Quantum free energy of scalar vibrations on the face-centred cubic lattice with second neighbours at T = 1/2

The infinite face-centred cubic lattice with second neighbours has a site at each integer (r₁,r₂,r₃). Sites that differ by (1,0,0), (0,1,0), (0,0,1), (1,−1,0), (1,0,−1) or (0,1,−1) share a bond of type 1, and those that differ by (1,−1,−1), (1,−1,1) or (1,1,−1) share a bond of type 2. Each site has one displacement u, with mass 1. Bonds have energy ½κ(u − u′)², with κ = 2 on type 1 and 1 on type 2. With ħ and Boltzmann's constant 1, bound W, the excess of the quantum over the classical free energy per mode.

Bounds are rounded outwards (lower ones down, upper ones up), and the gaps between them come from the printed numbers.

W is the mean of g = T ln(sinh y/y), y = √x, over the eigenvalues x = ω² of D, the matrix of force constants. As a sum of T ln(1 + x/ν²) over Matsubara frequencies ν, g(x) has derivatives of alternating sign. The largest absolute row sum of D is 60, so x ≤ 60.

Summing the squares in a row of Dᵏ gives the diagonal of D²ᵏ.
D²: 30² + 12×2² + 6×1² = 954; D⁴: 954² + 12×96² + 6×44² + 24×12² + 12×6² + 24×4² + 6×1² = 1036602; D⁶: 31188² + 12×3792² + 6×1659² + 24×816² + 12×348² + 24×222² + 8×90² + 48×60² + 6×42² + 24×30² + 12×20² + 24×15² + 24×6² + 6×1² = 1180653660.

For k = 0, 1, …, the moments mₖ = ⟨xᵏ⟩ begin 1, 30, 954, 31188, 1036602, 34841340, 1180653660, 40260055320. The means of (60 − x)xᵏ begin 30, 846, 26052, 834678, 27354780, 909826740.

A Gauss, Radau or Lobatto rule replaces the spectrum by a few weighted nodes with the same moments up to order K, fixing none, one or both ends of x's range as nodes. The others are the roots of a polynomial that is orthogonal under the weight which vanishes at those ends. The rule integrates a Hermite interpolant of g, whose remainder has one sign, so rules with a node at 0 give lower bounds and the others upper bounds.
K = 1: Lobatto gives (1/2) g(0) + (1/2) g(60), so W ≥ 1.251.
   Gauss gives g(30), so W ≤ 1.542.
K = 2: Radau gives (3/53) g(0) + (50/53) g(159/5), so W ≥ 1.517.
   Radau gives (50/53) g(141/5) + (3/53) g(60) ≈ 1.39035 + 0.14167, so W ≤ 1.533.
K = 3: Lobatto gives 0.04212 g(0) + 0.94066 g(4342/141) + 0.017217 g(60) ≈ 0 + 1.47798 + 0.04309, so W ≥ 1.5210.
   Gauss, from the roots of 9x² − 428x + 4254, gives 0.1769 g((214 − √7510)/9) + 0.8231 g((214 + √7510)/9) ≈ 0.1542 + 1.3714, so W ≤ 1.5256.
K = 4: Radau, from the roots of 709x² − 37353x + 450749, gives 0.0145203 g(0) + 0.227812 g(18.7165) + 0.757668 g(33.9676) ≈ 0 + 0.24697 + 1.27755, so W ≥ 1.52452.
   Radau, from the roots of 1829x² − 83343x + 761969, gives 0.1473410 g(12.65975) + 0.8498689 g(32.90777) + 0.002790 g(60) ≈ 0.117496 + 1.400804 + 0.006983, so W ≤ 1.52529.
K = 5: Lobatto, from the roots of 761969x² − 38808684x + 443315691, gives 0.0119606 g(0) + 0.199096 g(17.2980) + 0.788161 g(33.6341) + 0.000782456 g(60) ≈ 0 + 0.20312 + 1.31960 + 0.00196, so W ≥ 1.52468.
   Gauss, from the roots of 6545x³ − 430026x² + 8213157x − 40275366, gives 0.058648 g(7.5366) + 0.26938 g(23.667) + 0.671975 g(34.4992) ≈ 0.03044 + 0.34880 + 1.14571, so W ≤ 1.52495.

Gaps are relative to the last row's midpoint, W ≈ 1.52, and K = 9 is skipped.
K | W ≥ | W ≤ | gap/W
6 | 1.524863 | 1.524926 | 0.0041%
7 | 1.524875 | 1.524898 | 0.0015%
8 | 1.5248895 | 1.5248954 | 0.00039%
10 | 1.52489182 | 1.52489243 | 4.0×10⁻⁵%
These rules and 16 exact moments took 0.07 s. The Wigner–Kirkwood series begins 5/2 − 53/20 + 5198/945 − 8227/600 ≈ −8.361, with growing terms. At K = 8, knowing only x ≤ 120 gives W ≤ 1.5248963, and having no ceiling W ≤ 1.5248974, which multiply the gap by 1.2 and 1.3.

The derivatives of √x and ln x alternate too, so the K = 10 rules put the zero-point energy per mode at 2.70811 ≤ ⟨ω⟩/2 ≤ 2.70862. For the classical free energy T⟨ln(ω/T)⟩ they give only the upper bound 1.1835, since the lower rule has a node at ω = 0.